The second gap of the optical superlattice −2 cos 2x + 6 cos 4x − 8 cos 10x

An atom on the infinite line has H = −d²/dx² + V with V = −2 cos 2x + 6 cos 4x − 8 cos 10x, of period π, in recoil units. Bound the gap between bands 2 and 3.

Bounds are rounded outwards (lower ones down, upper ones up). Percentages, and bounds on the gap for this V, come from the printed numbers.

V is even, so by Floquet theory gap n lies between the levels aₙ and bₙ that grow out of cos nx and sin nx. Here they are a₂ and b₂, of period π. Subdividing the period proves V ≥ v = −13.6, against −16 from the amplitudes alone.

a₂ is the second level among 1, cos 2x, cos 4x, …, where
V × 1 = −2 cos 2x + 6 cos 4x − 8 cos 10x
V cos 2x = −1 + 3 cos 2x − cos 4x + 3 cos 6x − 4 cos 8x − 4 cos 12x
V cos 4x = 3 − cos 2x − 5 cos 6x + 3 cos 8x − 4 cos 14x
V cos 6x = 3 cos 2x − 5 cos 4x − cos 8x + 3 cos 10x − 4 cos 16x
Twice the mean of f(H − E)g, for f and g up to cos 6x, is the matrix

  [−2E, −2, 6, 0]
  [−2, 7 − E, −1, 3]
  [6, −1, 16 − E, −5]
  [0, 3, −5, 36 − E]

At E = 6.82 its pivots in Gaussian elimination (exact in sign) are −13.6, 0.473, 4.35 and −0.826. As two are negative, min–max gives a₂ < 6.82. On the omitted waves H − E ≥ q² + v − E, where q ≥ 8 is the wave number. So the Schur complement is at least the matrix minus Σ uuᵀ/(q² + v − E), with u each wave's column of couplings. For the lower bound take E = 6.4:

omitted | u | denominator
cos 8x | (0, −4, 3, −1) | 64 − 13.6 − 6.4 = 44
cos 10x | (−8, 0, 0, 3) | 100 − 13.6 − 6.4 = 80
cos 12x | (0, −4, 0, 0) | 144 − 13.6 − 6.4 = 124
cos 14x | (0, 0, −4, 0) | 196 − 13.6 − 6.4 = 176
cos 16x | (0, 0, 0, −4) | 256 − 13.6 − 6.4 = 236

The entries that change are
(1, 1): −12.8 − 64/80 ≈ −13.60000
(1, 4): 0 + 24/80 ≈ 0.30000
(2, 2): 0.6 − 16/44 − 16/124 ≈ 0.10733
(2, 3): −1 + 12/44 ≈ −0.72727
(2, 4): 3 − 4/44 ≈ 2.90909
(3, 3): 9.6 − 9/44 − 16/176 ≈ 9.30455
(3, 4): −5 + 3/44 ≈ −4.93182
(4, 4): 29.6 − 1/44 − 9/80 − 16/236 ≈ 29.39698

The pivots become −13.6, 0.401, 5.50 and 0.822. As only one is negative, a₂ ≥ 6.4.

b₂ is the lowest level among sin 2x, sin 4x, sin 6x, …, where
V sin 2x = −3 sin 2x − sin 4x + 3 sin 6x + 4 sin 8x − 4 sin 12x
V sin 4x = −sin 2x + 3 sin 6x + 3 sin 8x − 4 sin 14x
V sin 6x = 3 sin 2x + 3 sin 4x − sin 8x + 3 sin 10x − 4 sin 16x
V sin 8x = 4 sin 2x + 3 sin 4x − sin 6x − sin 10x + 3 sin 12x − 4 sin 18x
Up to sin 8x the matrix is

  [1 − E, −1, 3, 4]
  [−1, 16 − E, 3, 3]
  [3, 3, 36 − E, −1]
  [4, 3, −1, 64 − E]

At E = 0.35 its pivots are 0.650, 14.1, 17.7 and −0.555. As one is negative, b₂ < 0.35. For the lower bound take E = 0.21:

omitted | u | denominator
sin 10x | (0, 0, 3, −1) | 100 − 13.6 − 0.21 = 86.19
sin 12x | (−4, 0, 0, 3) | 144 − 13.6 − 0.21 = 130.19
sin 14x | (0, −4, 0, 0) | 196 − 13.6 − 0.21 = 182.19
sin 16x | (0, 0, −4, 0) | 256 − 13.6 − 0.21 = 242.19
sin 18x | (0, 0, 0, −4) | 324 − 13.6 − 0.21 = 310.19

The entries that change are
(1, 1): 0.79 − 16/130.19 ≈ 0.667103
(1, 4): 4 + 12/130.19 ≈ 4.092173
(2, 2): 15.79 − 16/182.19 ≈ 15.702180
(3, 3): 35.79 − 9/86.19 − 16/242.19 ≈ 35.619516
(3, 4): −1 + 3/86.19 ≈ −0.965193
(4, 4): 63.79 − 1/86.19 − 9/130.19 − 16/310.19 ≈ 63.657687

The pivots become 0.667, 14.2, 18.2 and 0.480. As none is negative, b₂ ≥ 0.21.

So 6.05 ≤ a₂ − b₂ ≤ 6.61. With other numbers of waves in each sector:

waves | b₂ | a₂ | uncertainty/gap | time
2 | [−0.02, 0.94] | [2.3, 7.3] | 95% | 6 ms
3 | [0.14, 0.65] | [6.20, 6.99] | 21% | 3 ms
4 | [0.21, 0.35] | [6.40, 6.82] | 8.9% | 7 ms
5 | [0.21, 0.35] | [6.48, 6.61] | 4.3% | 2 ms
6 | [0.2244, 0.2265] | [6.48, 6.60] | 1.9% | 5 ms
7 | [0.2244, 0.2257] | [6.4953, 6.4975] | 0.056% | 4 ms
8 | [0.22452, 0.22482] | [6.49541, 6.49628] | 0.019% | 2 ms
9 | [0.224535, 0.224567] | [6.49544, 6.49565] | 0.0039% | 2 ms
10 | [0.224535, 0.224567] | [6.495458, 6.495484] | 0.00092% | 3 ms

The gap therefore lies in [6.270891, 6.270949]. Against a₂ ≈ 6.4955, the upper bound from four waves, 6.8149, is 0.3194 too high and the lower one, 6.4052, is 0.0903 too low. Using the smallest denominator throughout would leave it 0.3208 too low. Aronszajn's projection of V − v on the same waves leaves it 0.0751 too low.

Perturbatively, a₂ − b₂ is about twice the amplitude for scattering from wave number −2 to 2. Keeping only forward steps:
−2 → 0 → 2: (−1)×(−1)/4 ≈ 0.250
−2 → 2: 3
Twice their sum is about 6.50, which is 1.04 times the true value.

Changing one amplitude:

amplitude of cos 10x | a₂ − b₂
8 | [5.74, 5.75]
0 | [6.02, 6.03]
−4 | [6.15, 6.16]
−8 | [6.27, 6.28]
−16 | [6.47, 6.48]
−24 | [6.66, 6.67]